Which of these steps are valid? Checking proposed lower bounds for the ²S energy of Ge²⁷⁺

In Ge²⁷⁺, N = 5 electrons move around a fixed nucleus of charge Z = 32. In atomic units their nonrelativistic Hamiltonian is H = Σ h_i + Σ 1/r_ij, with h = −½∇² − Z/r and the second sum over the 10 pairs. We bound E, the lowest energy with total spin S = 1/2, orbital angular momentum L = 0 and even parity, in the continuum and not just in a basis set. H conserves those and the z components of S and L, so we fix them all. States and levels of H always mean those of this sector. Working is shown rounded, but the final bounds have been verified in interval arithmetic from the exact integrals. Bounds on E are rounded outwards, and other bounds may be too. Some working uses unrounded values, so its last digits may not match, and a number printed as zero may only be small.

Shells and pairs
The levels of h are −Z²/2n², which is −512 for the K shell (1s) and −128 for the L shell (2s and 2p). Call everything orthogonal to them external, or X. There h ≥ −Z²/18 = −56.9. The lowest occupation of the shells is K²L³, with a one-electron energy of −(11/8)Z² = −1408. Its only ²S term comes from the configuration 1s² 2s 2p². Call it Φ. Here are the hydrogenic pair states, with the mean number of pairs that Φ has in each.
pair | number | ⟨r₁₂⟩ | ⟨1/r₁₂⟩
1s² ¹S | 1 | 0.06836 | 20.00
1s2s ¹S | 1/2 | 0.1928 | 7.418
1s2s ³S | 3/2 | 0.1957 | 6.014
1s2p ¹P° | 1 | 0.1596 | 8.316
1s2p ³P° | 3 | 0.1682 | 7.223
2s² ¹S | 0 | 0.2645 | 4.812
2s2p ¹P° | 1/2 | 0.2102 | 6.125
2s2p ³P° | 3/2 | 0.2783 | 4.250
2p² ¹S | 1 | 0.2135 | 6.938
2p² ³P | 0 | 0.2256 | 5.250
2p² ¹D | 0 | 0.2208 | 5.925
The pairs 2s² ¹S and 2p² ¹S have the same symmetry. The element between them is 0.05899 for r₁₂.

The upper bound
Summed over the pairs, the repulsion is 20.00 + (1/2)·7.418 + (3/2)·6.014 + 8.316 + 3·7.223 + (1/2)·6.125 + (3/2)·4.250 + 6.938 = 79.1, so the hydrogenic state has the energy −1328.9. With Z − q in place of Z in its orbitals, it has −(11/8)(Z² − q²) + 2.472(Z − q). That is least at q = 0.899, and gives E ≤ −1330.0. Hydrogenic orbitals with the separate charges 31.6 for 1s, 30.6 for 2s and 29.6 for 2p, made orthogonal in order of n, give E ≤ −1330.8.

A valid lower bound to start from
Bazley's inequality says that 1/r₁₂ ≥ Π(Π r₁₂ Π)⁻¹Π for any projector Π on pair states. For each pair we may choose Π according to where the other electrons are, since that commutes with everything that acts on the pair. Take Π to project on the KK, KL or LL pair states, whichever makes the number of K electrons 2. The resulting Hamiltonian conserves the occupation of the shells. With two K electrons, each pair within the K and L shells keeps a repulsion of 1/⟨r₁₂⟩. The exception is 2s² ¹S with 2p² ¹S, whose 2 × 2 matrix has to be inverted. That gives them 4.029 and 4.991, with −1.113 between them. All other pairs keep nothing.

Φ keeps a repulsion of 14.63 + (1/2)·5.186 + (3/2)·5.111 + 6.264 + 3·5.946 + (1/2)·4.757 + (3/2)·3.593 + 4.991 = 61.8, which gives an energy of −1346.2. Each other occupation that occurs in the sector has a floor under its energy.
occupation | one-electron energy ≥ | lowest term | repulsion kept | floor
K²L²X | −1336.9 | 1s² 2s² with 1s² 2p² ¹S | 38.9 | −1298.0
K²LX² | −1265.8 | 1s² 2s ²S | 24.9 | −1240.9
Of the remaining occupations that symmetry doesn't rule out, K²X³ has the lowest floor, −1180.0.
So −1346.3 ≤ E ≤ −1330.8. Here, as exercises, are some proposals for other steps that a proof might take. We set them knowing the answers, and any of them may be wrong on purpose. An operator inequality has to hold in every state, so one test function can refute it, but only an argument can confirm it.

Proposal 1
Let the pair state ψ = 2p² ¹S keep more, at the price of an attraction in every other pair state: 1/r₁₂ ≥ 5.65|ψ⟩⟨ψ| − κ(1 − |ψ⟩⟨ψ|), with κ = 20.
Check: This gives up 6.938 − 5.65 = 1.29 in ψ. Test it on f = [1 + c(r₁₂ − ⟨r₁₂⟩)]ψ, which keeps the electrons further apart and has ⟨ψ|f⟩ = 1. With u = ⟨r₁₂⟩⟨1/r₁₂⟩ − 1 = 0.481, its repulsion is ⟨1/r₁₂⟩ − 2cu + c²u⟨r₁₂⟩, and its weight outside ψ is c² times the variance of r₁₂, which is 0.0130. At the worst c, 1.33, we find that ψ must give up at least 0.481²/(0.481·0.214 + 20·0.0130) = 0.638. The step passes that test, but a test is no proof. For a sufficient condition, the Schur complement shows that it is enough to give up 1/(1/Δ + κ/σ²), where Δ = ⟨1/r₁₂⟩ − 1/⟨r₁₂⟩ = 2.25 and σ² = 44.5 is the variance of 1/r₁₂. That comes to 1.12, so the step is valid.

Proposal 2
Give both ψ = 1s2s ³S and the excited pair ψ′ = 1s3s ³S some repulsion, with 1/r₁₂ ≥ 4.84|ψ⟩⟨ψ| + 1.1|ψ′⟩⟨ψ′|.
Check: The mean distances are 0.1957 and 0.4254, whose inverses are 5.11 and 2.35, so each term would be valid alone. But the two states have the same symmetry, and r₁₂ has an element of size 0.0555 between them. The sum is valid exactly if the 2 × 2 matrix of r₁₂ is at most diag(1/4.84, 1/1.1). The diagonal margins are 0.0109 and 0.484, and their geometric mean, 0.0727, has to be at least that element. So the step is valid. The second coefficient could go up to 1.41.

Proposal 3
Use Temple's inequality, E ≥ μ − σ²/(β − μ), where μ and σ² are the mean and variance of H in Φ. For the second level β, take μ plus the one-electron energy needed to reach K²L²X.
Check: Here μ = −1328.9 and σ² = 624. With β = −1257.8, the formula gives −1337.7. The inequality needs β to be above μ, and no higher than the true second level. This β assumes that an excited state has as much repulsion as Φ. But the matrix of H on Φ and the hydrogenic 1s² 2s 2p 3p states of the same term has a second eigenvalue of −1271.3, and the true second level can only be lower. So the step is false. What we have proved is that H is at least −1298.0 on the sector's states orthogonal to Φ, so by the min-max principle its second level is at least that. With that β, Temple's inequality gives E ≥ −1349.1.

Proposal 4
Replace the repulsion by a simpler function, with 1/r₁₂ ≥ 12 − 29r₁₂.
Check: The function 1/r + 29r is least at r = 1/√29 = 0.186, where it is 10.8. That has to be at least 12, so the step is false. Summed over the pairs of Φ, the right side has the mean 10·12 − 29·1.86 = 66.1, against the 61.8 that Bazley's inequality keeps.

Proposal 5
Raise the floor under external d electrons. Count the d orbitals χ with radial part r² exp(−15r) along with the K and L shells. Then every d orbital orthogonal to all of these has ⟨h⟩ ≥ −32.
Check: χ has the weight 0.817 in 3d, at −56.9, and 0.081 in 4d, at −32.0. The combination of those two that is orthogonal to χ has ⟨h⟩ = −(0.081·56.9 + 0.817·32.0)/0.898 = −34.2. So the step is false. In the other direction, an orbital orthogonal to χ has a weight of at most 1 − 0.817 in 3d, and the rest is at −32.0 or above. So ⟨h⟩ ≥ −36.6 is valid.

Proposal 6
Use Onsager's inequality, Σ 1/r_ij ≥ Σ (w∗σ)(r_i) − ½∫σ(w∗σ) − Nw(0)/2 for any charge σ, with w(r) = 1/(r + 0.038).
Check: This w is at most 1/r. The argument also needs the w-energy of the electrons minus σ to be nonnegative, so the Fourier transform of w must be nonnegative. This w is the integral over t > 0 of exp(−0.038t) exp(−tr), and exp(−tr) has the transform 8πt/(k² + t²)². So the step is valid. Its last term costs 5·26.3/2 = 65.8, where the whole repulsion of Φ is 79.1.

Proposal 7
Bound the repulsion from above by the kinetic energy, so as to control a term of the wrong sign. For singlet pairs such as 1s2p ¹P°, use 1/r₁₂ ≤ 0.02(−½∇₁² − ½∇₂²) + 6.2.
Check: In that state the two sides are 8.32 and 19.0. The pair's kinetic energy is that of its centre of mass, which can be as small as we like, plus −∇² in the relative position. A singlet's relative motion has even angular momentum, at least l = 0. So we need the lowest such level of the hydrogenic operator −0.02∇² − 1/r, which is −1/(4·0.02) = −12.5, to be at least −6.2. The step is false.

Proposal 8
Keep part of the repulsion in all the other pair states too. With ψ = 1s2p ³P°, V = 1/r₁₂ and Q = 1 − |ψ⟩⟨ψ|, use V ≥ 5.62|ψ⟩⟨ψ| + 0.3QVQ.
Check: Bazley's loss Δ = 7.223 − 1/0.1682 = 1.28 is a Schur complement: it is what the coupling QVψ costs when all of QVQ is there to resist it. With only 0.7 of QVQ left, the cost is Δ/0.7 = 1.82, and it is reached by f = [1 + c(r₁₂ − ⟨r₁₂⟩)]ψ with c = 1/(0.7⟨r₁₂⟩) = 8.49. So ψ can keep up to 5.399, and the step is false.